CN¹²⁺ at a bond length of 0.8: a moment bootstrap for the energy, and which identities to add

An electron moves around two fixed nuclei on the z axis: A, of charge 7, at z = −0.4, and B, of charge 6, at z = 0.4. Its distances are a from A and b from B. E is the ground-state energy. In atomic units, without the constant Coulomb energy between A and B,
  H = −∇²/2 + V, with V = −7/a − 6/b.
A large variational calculation gives E ≈ −32.1574 (computed), and the continuum starts at 0. The task is to prove a lower bound without a basis set.

The configurations are |a − b| ≤ 0.8 ≤ a + b. Let c = (a² + b² − 0.64)/(2ab), the cosine of the angle between the directions to A and B. The lowest state is unique and has no nodes, so it is a function of a and b. With Δ = ∇²,
  |∇a|² = 1, |∇b|² = 1, ∇a·∇b = c, Δa = 2/a, Δb = 2/b.

Let ψ be the lowest state, ⟨X⟩ the mean of X with weight |ψ|², and g = ∇ ln ψ. For any function f, ⟨f(H − E)⟩ = 0, which after integrating by parts reads
  ⟨f|g|²/2 + f(V − E) − Δf/4⟩ = 0.
For any vector field Y, integrating by parts gives
  ⟨Y·g + div Y/2⟩ = 0,
where div(h∇v) = ∇h·∇v + hΔv. Here Y and ∇f must stay bounded near the charges, have no jumps, and grow at most like a power, so that no boundary term is left. The bootstrap keeps a few of these identities, forgets that they come from a wave function, and allows any probability distribution of the configuration and of g that satisfies them. The bound is the lowest energy of any allowed distribution. An identity that this distribution already satisfies can't improve it alone. One that it violates may not either, if other distributions tie with it. To prove a bound, add the identities with multipliers, so that f and Y become sums. Completing the square in g gives
  ⟨f(V − E) − Δf/4 + div Y/2 − |Y|²/(2f)⟩ ≤ 0, provided that f ≥ 0.
So if the function in these brackets is nowhere negative with E₀ in place of E, then (E − E₀)⟨f⟩ ≥ 0, and E ≥ E₀. “Proved” means that this was verified rigorously for all configurations by Bernstein subdivision. Proved bounds are rounded down, and the gaps and their percentages come from the bounds and E as printed. Limits are for ε → 0⁺, and a vanishing probability can still add to a mean that is large there. The distributions are rounded, so they meet even the kept identities only to within about 3% of their terms.

Each round scans a list of 19 simple identities for single additions, taking each f with its matching Y. It also looks for groups, by adding all the identities up to some degree and, if they gain, dropping the least useful in turn. It sets aside additions that gain too little, are numerically doubtful, or would bring more than 6 new identities or 17 in all. Of the rest it keeps the one with the largest estimate of ln(old gap/new gap)/(n + 1), even if another has a better bound. Here n is the number of identities added, and the gap is to the computed E. Any other additions shown are picked afterwards, and only if their bounds are worse and don't nearly tie. The tests on the distributions also come afterwards, and play no part in the choice.

Start with (1), (2) and (3):
  (1) f = 1: ⟨|g|²⟩/2 − 7⟨1/a⟩ − 6⟨1/b⟩ − E = 0.
  (2) Y = ∇a: ⟨∇a·g⟩ + ⟨1/a⟩ = 0.
  (3) Y = ∇b: ⟨∇b·g⟩ + ⟨1/b⟩ = 0.
With f = 1 and Y = 7∇a + 6∇b, E ≥ −85 is proved, which leaves a gap of 53 to the computed E.
The allowed distribution with the lowest energy is about this one (computed), which no wave function has:
  probability 1 at a = 0.2, b = 1 (on the axis, on the side of A), with g = −7∇a − 6∇b
  probability 12ε at a = 0.8 + ε, b = ε (at B), with g = −7∇a − 6∇b
  probability 8ε at a = ε, b = 0.8 + ε (at A), with g = −7∇a − 6∇b

Round 1. Some of the candidate identities, tested on this distribution with E = −85:
  (4) f = a²: ⟨a²|g|²⟩/2 − 3/2 − 6⟨a²/b⟩ − 7⟨a⟩ − E⟨a²⟩ = 0.
    Here the left side is 3.4 − 1.5 − 46.3 − 1.4 + 3.4 ≈ −42.4.
  (5) Y = a²∇a: ⟨a²∇a·g⟩ + 2⟨a⟩ = 0.
    Here the left side is −0.520 + 0.400 ≈ −0.120.
  (6) Y = a²∇b: ⟨a²∇b·g⟩ + ⟨a²/b⟩ + ⟨ac⟩ = 0.
    Here the left side is −0.52 + 7.72 + 0.20 ≈ 7.40.
  (7) f = b: ⟨b|g|²⟩/2 − ⟨1/b⟩/2 − 6 − 7⟨b/a⟩ − E⟨b⟩ = 0.
    Here the left side is 84.5 − 6.5 − 6.0 − 79.8 + 85.0 ≈ 77.2.
  (8) Y = b∇a: ⟨b∇a·g⟩ + ⟨b/a⟩ + ⟨c⟩/2 = 0.
    Here the left side is −13.0 + 11.4 + 0.5 ≈ −1.1.
  (9) Y = b∇b: ⟨b∇b·g⟩ + 3/2 = 0.
    Here the left side is −13.0 + 1.5 ≈ −11.5.
Adding identities to those kept so far would give (computed):
  (4), (5) and (6): E ≥ −34
  (7), (8) and (9): E ≥ −36
Keep (4), (5) and (6). Leaving one of them out would give, for example (computed):
  (4) and (6) alone: E ≥ −37
  (4) and (5) alone: no gain (meaning under about 1% of what is left to gain)
With f = 1 + 0.99a² and Y = (7.1 − 8a²)∇a + (0.2 + 15.3a²)∇b, E ≥ −34.4 is proved, which leaves a gap of 2.2.
The allowed distribution with the lowest energy is about this one (computed), which no wave function has:
  probability 0.548 at a = 0.157, b = 0.957 (on the axis, on the side of A), with g = −6.74∇a − 0.56∇b
  probability 0.36 at a = 0.13, b = 0.67 (between A and B, on the side of A), with g = −6.85∇a − 0.45∇b
  probability 0.047 at a = 1.3, b = 1.2 (on the side of B), with g = 2.4∇a − 9.75∇b
  probability 0.045 at a = 0.76, b = 0.04 (between A and B, on the side of B), with g = −1.6∇a − 5.75∇b

Round 2. Some of the candidate identities, tested on this distribution with E = −34.4:
  (9) as above.
    Here the left side is −2.73 + 1.50 ≈ −1.23.
  (7) as above.
    Here the left side is 20.7 − 1.1 − 6.0 − 36.7 + 28.3 ≈ 5.2.
  (10) f = a: ⟨a|g|²⟩/2 − ⟨1/a⟩/2 − 7 − 6⟨a/b⟩ − E⟨a⟩ = 0.
    Here the left side is 5.48 − 3.18 − 7.00 − 6.39 + 7.85 ≈ −3.24.
  (8) as above.
    Here the left side is −5.67 + 5.24 + 0.09 ≈ −0.34.
  (11) Y = a∇b: ⟨a∇b·g⟩ + ⟨a/b⟩ + ⟨c⟩/2 = 0.
    Here the left side is −0.95 + 1.07 + 0.09 ≈ 0.21.
Adding identities to those kept so far would give (computed):
  (9): E ≥ −33.94
  (7), (8) and (9): E ≥ −33.22
  (8): E ≥ −34.21
  (11): E ≥ −34.25
  (7), (8) and (10): E ≥ −32.87
Keep (7), (8) and (10). Leaving one of them out would give, for example (computed):
  (7) and (10) alone: E ≥ −33.21
  (7) and (8) alone: E ≥ −33.24
With f = 1 − 0.3a + 2.14b + 1.85a² and Y = (6.06 + 16b − 5a²)∇a + (1.71 + 19.4a²)∇b, E ≥ −32.9 is proved, which leaves a gap of 0.74.
The allowed distribution with the lowest energy is about this one (computed), which no wave function has:
  probability 0.438 at a = 0.203, b = 1.003 (on the axis, on the side of A), with g = −6.93∇a − 0.79∇b
  probability 0.38 at a = 0.16, b = 0.64 (between A and B, on the side of A), with g = −6.83∇a − 0.93∇b
  probability 0.17 at a = 0.821, b = 0.158 (on the side of B), with g = −2.23∇a − 6.32∇b
  probability 0.012 at a = 0.72, b = 0.08 (between A and B, on the side of B), with g = −2.48∇a − 6.15∇b
  probability 1.4ε at a = ε, b = 0.8 + ε (at A), with g = −6.95∇a − 0.63∇b

Round 3. Some of the candidate identities, tested on this distribution with E = −32.9:
  (12) Y = a∇a: ⟨a∇a·g⟩ + 3/2 = 0.
    Here the left side is −1.53 + 1.50 ≈ −0.03.
  (11) as above.
    Here the left side is −1.31 + 1.18 + 0.04 ≈ −0.09.
  (13) f = b²: ⟨b²|g|²⟩/2 − 3/2 − 7⟨b²/a⟩ − 6⟨b⟩ − E⟨b²⟩ = 0.
    Here the left side is 15.9 − 1.5 − 28.3 − 4.3 + 19.8 ≈ 1.6.
  (14) Y = b²∇a: ⟨b²∇a·g⟩ + ⟨b²/a⟩ + ⟨bc⟩ = 0.
    Here the left side is −4.34 + 4.04 + 0.20 ≈ −0.10.
  (15) Y = b²∇b: ⟨b²∇b·g⟩ + 2⟨b⟩ = 0.
    Here the left side is −2.51 + 1.42 ≈ −1.09.
Adding identities to those kept so far would give (computed):
  (11), (12), (13), (14) and (15): E ≥ −32.60
  (11): E ≥ −32.85
  (12): E ≥ −32.79
Keep (11), (12), (13), (14) and (15). Leaving one of them out would give, for example (computed):
  (11), (12), (13) and (15) alone: E ≥ −32.71
  (11), (12), (13) and (14) alone: E ≥ −32.68
With f = 1 − 1.72a − 0.06b + 1.199a² + 0.8b² and Y = (5.468 − 11a + 0.9b + 6.06a² + 5b²)∇a + (0.586 + a + 1.5a² + 0.5b²)∇b, E ≥ −32.62 is proved, which leaves a gap of 0.46.
One more round was tried, but did not end in a better proved bound.

With 14 identities, the gap is 0.88% of the first one, and 1.4% of the binding energy.